SU(3) electrons at fillings 2/5, 3/5 and 5/2 of the n = 1 Landau level, above a metal gate

Electrons with three degenerate flavours on the infinite plane are confined to the n = 1 Landau level, with ν particles per flux quantum. Lengths are in magnetic lengths ℓ, and energies in e²/ℓ. A metal plane at distance 1 gives each charge an opposite image. The pair potential is v(r) = 1/r − 1/√(r² + 4), with transform v̂(k) = 2π(1 − exp(−2k))/k. The level's form factor is F = 1 − (1/2)x, with x = k². We bound ε, the least interaction energy per particle less the uniform mean field, over all flavour states, in this projected model.

Bounds are rounded outwards: lower ones and their terms down, and upper ones (the trial states' energies) up. Gaps and percentages come from the printed numbers.

The guiding centres Rⱼ have a structure factor s = ⟨|Σⱼ exp(ik·Rⱼ)|²⟩/N ≥ 0, averaged over angles and without the mean density's peak. Write x = k² and [f] = ∫s f exp(−x/2) dx. A particle has on average aₘ = 2ν − 2(−1)ᵐ + [Lₘ] ≥ 0 partners of relative angular momentum m, with Laguerre's Lₘ(x). Swapping a pair's flavours gives −(−1)ᵐ, so the SU(3) generators' structure factor, also nonnegative, has moments [Lₘ]′ = 16/3 − (4/3)aₘ for even m and −16/3 + (2/3)aₘ for odd m. Pairs of holes can't be negative in number either, so aₘ ≥ 16 − 24/ν for odd m and 8 − 12/ν for even m. With U = (1 − (1/2)x)² v̂/(4π), ε = ε₀ + [U]/2, where ε₀ = −½∫U exp(−x/2) dx = −0.29788, rounded down. Since s ≥ 0, any W ≤ U has [W] ≤ [U], and any Y ≥ 0 has [Y] ≥ 0. A certificate is a W whose moment the constraints bound from below. Interval arithmetic proves each inequality for all x > 0.

ν = 2/5.
W = (2941/30000)L₀ − (1/15000)L₁ + (2867/30000)L₂ + (179/15000)L₃ = 1541/7500 − (3403/15000)x + (3941/30000)x²/2 − (179/15000)x³/6 ≤ U
Y = 0.0002L₀ − 0.0001L₁ + 0.0001L₂ − 0.0001L₃ = 0.0001 + 0.0002x − 0.0002x²/2 + 0.0001x³/6 ≥ 0

x | 0.5 | 1 | 2.3 | 4 | 9.3 | 15
U | 0.3010 | 0.1081 | 0.0071 | 0.2454 | 2.179 | 5.452
W | 0.1082 | 0.0423 | 0.0069 | 0.2216 | 2.177 | 4.869
Y | 0.0002 | 0.0002 | 0.0002 | 0.0004 | 0.0067 | 0.0369

So [W] − [Y]′ = 0.3608 − (1541/3750)ν + 0.0983a₀ + 0.0957a₂ + 0.012a₃, and ε ≥ −0.29788 + 0.09821 = −0.19967.

ν = 3/5.
W = 0.093L₀ + 0.091L₂ + 0.009L₃ = 0.193 − 0.209x + 0.118x²/2 − 0.009x³/6 ≤ U

x | 0.5 | 1 | 2.1 | 4 | 7 | 11.4 | 15
U | 0.3010 | 0.1081 | 0.0008 | 0.2454 | 1.175 | 3.267 | 5.452
W | 0.1031 | 0.0415 | 0.0004 | 0.2050 | 1.107 | 3.256 | 5.271

So [W] = 0.35 − 0.386ν + 0.093a₀ + 0.091a₂ + 0.009a₃, and ε ≥ −0.29788 + 0.05920 = −0.23868.

ν = 5/2.
W = (2887/30000)L₀ − (1/15000)L₁ + (176/1875)L₂ + (319/30000)L₃ = 301/1500 − (6587/30000)x + (3773/30000)x²/2 − (319/30000)x³/6 ≤ U
Y = 0.0002L₀ − 0.0001L₁ + 0.0001L₂ − 0.0001L₃ = 0.0001 + 0.0002x − 0.0002x²/2 + 0.0001x³/6 ≥ 0

x | 0.5 | 1 | 2.2 | 4 | 7 | 10.1 | 15
U | 0.3010 | 0.1081 | 0.0032 | 0.2454 | 1.175 | 2.576 | 5.452
W | 0.1064 | 0.0422 | 0.0031 | 0.2151 | 1.137 | 2.572 | 5.075
Y | 0.0002 | 0.0002 | 0.0002 | 0.0004 | 0.0023 | 0.0091 | 0.0369

So [W] − [Y]′ ≥ 0.03114 + 0.0965(a₀ − 16/5) + 0.094(a₂ − 16/5) + 0.0107(a₃ − 32/5), and ε ≥ −0.29788 + 0.01557 = −0.28231.

Upper bounds come from Hartree–Fock states with full flavours and one partly filled. Uniform occupation f of a flavour gives its particles fε₀.

State | ν = 2/5 | ν = 3/5 | ν = 5/2
uniform occupation | −0.1191 | −0.1787 | −0.2680
stripes | −0.1670 (period 4.9) | −0.2106 (period 4.9) | −0.2762 (period 5)
triangular Wigner crystal | −0.1649 | −0.2092 (of holes) | −0.2748
triangular crystal of 2-particle bubbles | −0.1703 | −0.2128 (of holes) | −0.2764
triangular crystal of 3-particle bubbles | −0.1566 | −0.2037 (of holes) | −0.2755

Optimized lower bounds follow, first from the pair constraints up to a given m, and last with one group of them left out.

Constraints | ν = 2/5 | ν = 3/5 | ν = 5/2 | Time
s ≥ 0 alone | −0.2979 | −0.2979 | −0.2979 | –
m ≤ 1 | −0.2979 | −0.2979 | −0.2979 | 0.04 s
m ≤ 3 | −0.1983 | −0.2384 | −0.2821 | 0.06 s
m ≤ 5 | −0.1981 | −0.2384 | −0.2821 | 0.1 s
m ≤ 7 | −0.1979 | −0.2383 | −0.2821 | 0.09 s
m ≤ 11 | −0.1979 | −0.2382 | −0.2821 | 0.1 s
m ≤ 15 | −0.1978 | −0.2382 | −0.2820 | 0.2 s
m ≤ 19 | −0.1978 | −0.2382 | −0.2820 | 0.3 s
m ≤ 19 without aₘ ≥ 0 | −0.2979 | −0.2979 | −0.2820 | –
m ≤ 19 without the flavour channel | −0.1978 | −0.2382 | −0.2820 | –
m ≤ 19 without hole pairs | – | – | −0.2979 | –

With gaps relative to the best trial energy:
At ν = 2/5, −0.1978 ≤ ε ≤ −0.1703 (16%); at maximal polarization, the pair constraints of the one partly filled flavour give ε ≥ −0.1974.
At ν = 3/5, −0.2382 ≤ ε ≤ −0.2128 (12%); at maximal polarization, the pair constraints of the one partly filled flavour give ε ≥ −0.2309.
At ν = 5/2, −0.2820 ≤ ε ≤ −0.2764 (2.0%); at maximal polarization, the pair constraints of the one partly filled flavour give ε ≥ −0.2819.

The first amplitudes at the relaxations' optima are uncertified, and 0 means under 0.0005.

m | 0 | 1 | 2 | 3 | 4 | 5 | 6 | 7
pseudopotential Vₘ | 0.286 | 0.128 | 0.190 | 0.0785 | 0.0465 | 0.0314 | 0.0228 | 0.0175
ν = 2/5: aₘ with pair constraints | 0 | 0.59 | 0 | 0 | 0 | 5.37 | 1.13 | 0
in the best trial state | 0 | 1.14 | 0 | 0.86 | 0 | 1.68 | 0 | 2.07
ν = 3/5: aₘ with pair constraints | 0 | 1.95 | 0 | 0 | 2.00 | 4.19 | 0 | 0
in the best trial state | 0 | 2.09 | 0 | 1.91 | 0 | 2.45 | 0 | 2.71
ν = 5/2: aₘ with pair constraints | 3.20 | 6.66 | 3.20 | 6.40 | 3.31 | 7.49 | 3.20 | 6.56